Symmetry sectors of spinless fermions on the complete bipartite graph of 2 + 4 sites

The bonds ⟨ij⟩ are 1–3, 1–4, 1–5, 1–6, 2–3, 2–4, 2–5, 2–6. N fermions have H = Σ [V nᵢnⱼ − t(cᵢ†cⱼ + cⱼ†cᵢ)]. Enclose the lowest eigenvalue E₀, and find its symmetry, for
  (a) N = 3; t = 1; V = 6
  (b) N = 3; t = 3; V = 4
  (c) N = 3; t = 1; V = −1

The distance from E₀ to the levels of any other sector is rounded down.

(a) Label each site by its occupation, and order the creation operators by site. A symmetry relabels them, and reordering gives a sign. Split the 20 states by their signs under the site swap (1 2)(3 4)(5 6), the site swap (1 2)(3 5)(4 6) and the site swap (1 2)(3 6)(4 5). In a sector, the amplitudes of a few configurations fix the rest, and each row below gives Hψ at one of them.

Sector (+ + +), on 001110: one level, 0.

Sector (+ + −), on 111000, 101100, 101010: [[12, 2, 2], [2, 12, 0], [2, 0, 12]]. Each diagonal entry, less the sizes of the rest of its row, gives the start of a Gershgorin disc: 8, 10, 10. So no level is below 8.

Sector (+ − +), on 111000, 101100, 101001: [[12, 2, 2], [2, 12, 0], [2, 0, 12]]. Gershgorin's discs start at 8, 10, 10. So no level is below 8.

Sector (+ − −), on 101010, 101001, 001110: [[12, 0, 2], [0, 12, −2], [2, −2, 0]]. Its characteristic polynomial is x³ − 24x² + 136x + 96 = (x − 12)(x² − 12x − 8). The lowest root is 6 − 2√11 ≈ −0.6332.

Sector (− + +), on 111000, 101010, 101001: [[12, 2, 2], [2, 12, 0], [2, 0, 12]]. Gershgorin's discs start at 8, 10, 10. So no level is below 8.

Sector (− + −), on 101100, 101001, 001110: [[12, 0, −2], [0, 12, 2], [−2, 2, 0]]. Its polynomial is that of (+ − −).

Sector (− − +), on 101100, 101010, 001110: [[12, 0, −2], [0, 12, 2], [−2, 2, 0]]. Its polynomial is that of (+ − −).

Sector (− − −), on 111000: one level, 12.

So E₀ = 6 − 2√11 ≈ −0.6332, in sectors (+ − −), (− + −) and (− − +). Every level of the other sectors is at least 0.63 higher. A bound from the fully symmetric sector alone would have been false.

(b) Split the 20 states by their signs under the site swap (1 2)(3 4)(5 6), the site swap (1 2)(3 5)(4 6) and the site swap (1 2)(3 6)(4 5).

Sector (+ + +), on 001110: one level, 0.

Sector (+ + −), on 111000, 101100, 101010: [[8, 6, 6], [6, 8, 0], [6, 0, 8]]. Gershgorin's discs start at −4, 2, 2. So no level is below −4.

Sector (+ − +), on 111000, 101100, 101001: [[8, 6, 6], [6, 8, 0], [6, 0, 8]]. Gershgorin's discs start at −4, 2, 2. So no level is below −4.

Sector (+ − −), on 101010, 101001, 001110: [[8, 0, 6], [0, 8, −6], [6, −6, 0]]. Its polynomial is x³ − 16x² − 8x + 576 = (x − 8)(x² − 8x − 72). The lowest root is 4 − 2√22 ≈ −5.3808.

Sector (− + +), on 111000, 101010, 101001: [[8, 6, 6], [6, 8, 0], [6, 0, 8]]. Gershgorin's discs start at −4, 2, 2. So no level is below −4.

Sector (− + −), on 101100, 101001, 001110: [[8, 0, −6], [0, 8, 6], [−6, 6, 0]]. Its polynomial is that of (+ − −).

Sector (− − +), on 101100, 101010, 001110: [[8, 0, −6], [0, 8, 6], [−6, 6, 0]]. Its polynomial is that of (+ − −).

Sector (− − −), on 111000: one level, 8.

So E₀ = 4 − 2√22 ≈ −5.3808, in sectors (+ − −), (− + −) and (− − +). Every level of the other sectors is at least 1.38 higher. A bound from the fully symmetric sector alone would have been false.

(c) Split the 20 states by their signs under the site swap (1 2)(3 4)(5 6), the site swap (1 2)(3 5)(4 6) and the site swap (1 2)(3 6)(4 5).

Sector (+ + +), on 001110: one level, 0.

Sector (+ + −), on 111000, 101100, 101010: [[−2, 2, 2], [2, −2, 0], [2, 0, −2]]. Its polynomial is x³ + 6x² + 4x − 8 = (x + 2)(x² + 4x − 4). The lowest root is −2 − 2√2 ≈ −4.8284.

Sector (+ − +), on 111000, 101100, 101001: [[−2, 2, 2], [2, −2, 0], [2, 0, −2]]. Its polynomial is that of (+ + −).

Sector (+ − −), on 101010, 101001, 001110: [[−2, 0, 2], [0, −2, −2], [2, −2, 0]]. Gershgorin's discs start at −4, −4, −4. So no level is below −4.

Sector (− + +), on 111000, 101010, 101001: [[−2, 2, 2], [2, −2, 0], [2, 0, −2]]. Its polynomial is that of (+ + −).

Sector (− + −), on 101100, 101001, 001110: [[−2, 0, −2], [0, −2, 2], [−2, 2, 0]]. Gershgorin's discs start at −4, −4, −4. So no level is below −4.

Sector (− − +), on 101100, 101010, 001110: [[−2, 0, −2], [0, −2, 2], [−2, 2, 0]]. Gershgorin's discs start at −4, −4, −4. So no level is below −4.

Sector (− − −), on 111000: one level, −2.

So E₀ = −2 − 2√2 ≈ −4.8284, in sectors (+ + −), (+ − +) and (− + +). Every level of the other sectors is at least 0.82 higher. A bound from the fully symmetric sector alone would have been false.